An infinite doubly bridged ribbon of SiSe₂, with a cell of 6.3 bohr and model ions

The chain runs along x with period a = 6.3 bohr, and each cell holds Si at (0, 0, 0) and Se at ±(1/2, 3.05, 0), given as (x/a, y, z) with y and z in bohr. The atoms are clamped model ions, with Z = 4, r_c = 1 for Si, and Z = 6, r_c = 0.85 for Se. They repel as point charges, and attract an electron by −Z[erf(2r/r_c + 2) + erf(2r/r_c − 2)]/2r. Electrons, N = 16 per cell, move in all of three-dimensional space with kinetic energy p²/2 and repulsion 1/r (atomic units). Bound the ground-state energy per cell, e, in the limit of long periodic supercells.

Bounds are rounded outwards (lower ones down, upper ones up). Gaps and percentages come from the printed numbers.

From below. Replace the repulsion by erf(r/s)/r with s = 1.5, which is smaller and has a positive Fourier transform. Its energy then lies above its tangent at any reference charge (Onsager). Neutralize each ion by Gaussian clouds ∝ exp(−r²/w²), with the charges Si 4 (w = 2.2); Se 6 (w = 1.7). The electrons become independent, and a cloud of charge q adds q erf(r/√(w² + s²))/r to its ion's potential, which makes it short-ranged:

r | 0.4 | 0.9 | 2 | 3 | 4
Si | 1.2 | −0.095 | −0.57 | −0.15 | −0.034
Se | 1.9 | −0.94 | −0.64 | −0.12 | −0.019

The constants per cell are −N/(s√π) = −6.018 for the electrons' self-energy, −16.949 for the clouds', and 1.145 from the leftover repulsions Σqq′ erfc(d/√(w² + w′² + s²))/d between sites at distance d. They come from these pairs, at unrounded d:

pair | d | number per cell | energy
Si–Se | 4.385 | 4 | 1.087
Se–Se | 6.100 | 1 | 0.014
Si–Si | 6.300 | 1 | 0.025
Se–Se | 6.300 | 2 | 0.019
others | – | – | 0.0002

Neumann walls can only lower the levels, so cut space at a centred tube of cross-section 16 × 11. Outside it the potential exceeds −0.0039, so nothing there lies below the Fermi level, −0.0936. Each screened ion's potential is negative from the walls on, so adding its mirror images lowers the potential inside and makes it periodic. Those bands are certified with 3519 cosine and plane waves, where a Schur complement for the others costs 0.0067, and on 19 k-points, where concavity in k costs 0.0055. With both allowances they sum to at least −4.735, and the occupied ones, with all but the farthest waves' part of that complement, are:

band | parity | near k = 0 | sampled range | electrons | energy
1 | even in y, even in z | −0.642 | −0.642 to −0.595 | 2 | −1.241
2 | odd in y, even in z | −0.587 | −0.587 to −0.553 | 2 | −1.142
3 | even in y, even in z | −0.306 | −0.398 to −0.306 | 2 | −0.685
4 | odd in y, even in z | −0.150 | −0.280 to −0.150 | 2 | −0.422
5 | even in y, even in z | −0.167 | −0.246 to −0.167 | 2 | −0.446
6 | even in y, odd in z | −0.192 | −0.192 to −0.128 | 2 | −0.328
7 | odd in y, odd in z | −0.133 | −0.133 to −0.094 | 2 | −0.229
8 | odd in y, even in z | −0.100 | −0.132 to −0.100 | 2 | −0.234
The energies total −4.727. Concavity, the farthest waves and rounding take off another 0.008.

From above. Take Bloch orbitals that vanish on the walls (3093 waves, periodic parts frozen around each of 7 k-points). Confining the electric field to the tube can only raise its energy (Thomson), which bounds the electrostatics by an Ewald sum over mirror images, whose cores only repel. The freezing damps exchange at separation r by no more than a factor 1 − (r/24)², and what lies beyond is negative and dropped.

trial state | kinetic | ions and Hartree ≤ | exchange ≤ | e ≤ | time
unpolarized | 7.674 | −24.994 | −4.692 | −22.01 | 5 s

The lower bound depends on the clouds as follows, each with its own s. The sums list the three constants in the order above, and gaps are relative to the trial state's exchange energy.

clouds | s | constants + bands | e ≥ | gap to −22.01, over 4.692 | time
points (w = 0) | 2.3 | −3.925 − 21.586 + 0.156 − 4.226 | −29.59 | 162% | 3 s
Si 4 (w = 2.2); Se 6 (w = 1.7) | 1.5 | −6.018 − 16.949 + 1.145 − 4.735 | −26.56 | 97% | 3 s

At fixed clouds, s trades two losses, measured here in the best trial state: the dropped repulsion erfc(r/s)/r, mirror images included, and the energy of the density's fluctuations about its mean.

s | dropped repulsion | fluctuations | constants + bands | e ≥
0.68 | 0.386 | 8.92 | −13.275 − 19.093 + 0.683 − 1.118 | −32.81
1 | 0.844 | 4.98 | −9.027 − 18.363 + 0.814 − 1.901 | −28.48
1.5 | 1.91 | 2.48 | −6.018 − 16.949 + 1.145 − 4.735 | −26.56
1.9 | 3.04 | 1.59 | −4.751 − 15.733 + 1.544 − 8.007 | −26.95
2.2 | 4.00 | 1.19 | −4.103 − 14.834 + 1.929 − 10.711 | −27.72

The walls can also be moved in. The spreads are the electrons' uncertified rms y and z.

tube | potential outside ≥ | e ≥ (Neumann) | spread | e ≤ (Dirichlet) | spread
12 × 7 | −0.18 | −27.05 | some at the floor | −21.42 | 2.88, 1.20
14 × 9 | −0.029 | −26.63 | 3.03, 1.38 | −21.92 | 2.96, 1.30
16 × 11 | −0.0039 | −26.56 | 3.01, 1.36 | −22.01 | 2.99, 1.34

So −26.56 ≤ e ≤ −22.01, a gap of 0.284 per electron. Per cell it is 97% of the trial exchange energy and 21% of the upper bound's size. Narrowing the tube to 12 × 7 costs 0.49 below and 0.59 above, and there the proved floor outside, which is not sharp, limits the Fermi level. At s = 1.5 the two losses make up 42.0% and 54.5% of the gap, and the band sum's allowances 0.3%, which leaves 3.2% for the rest.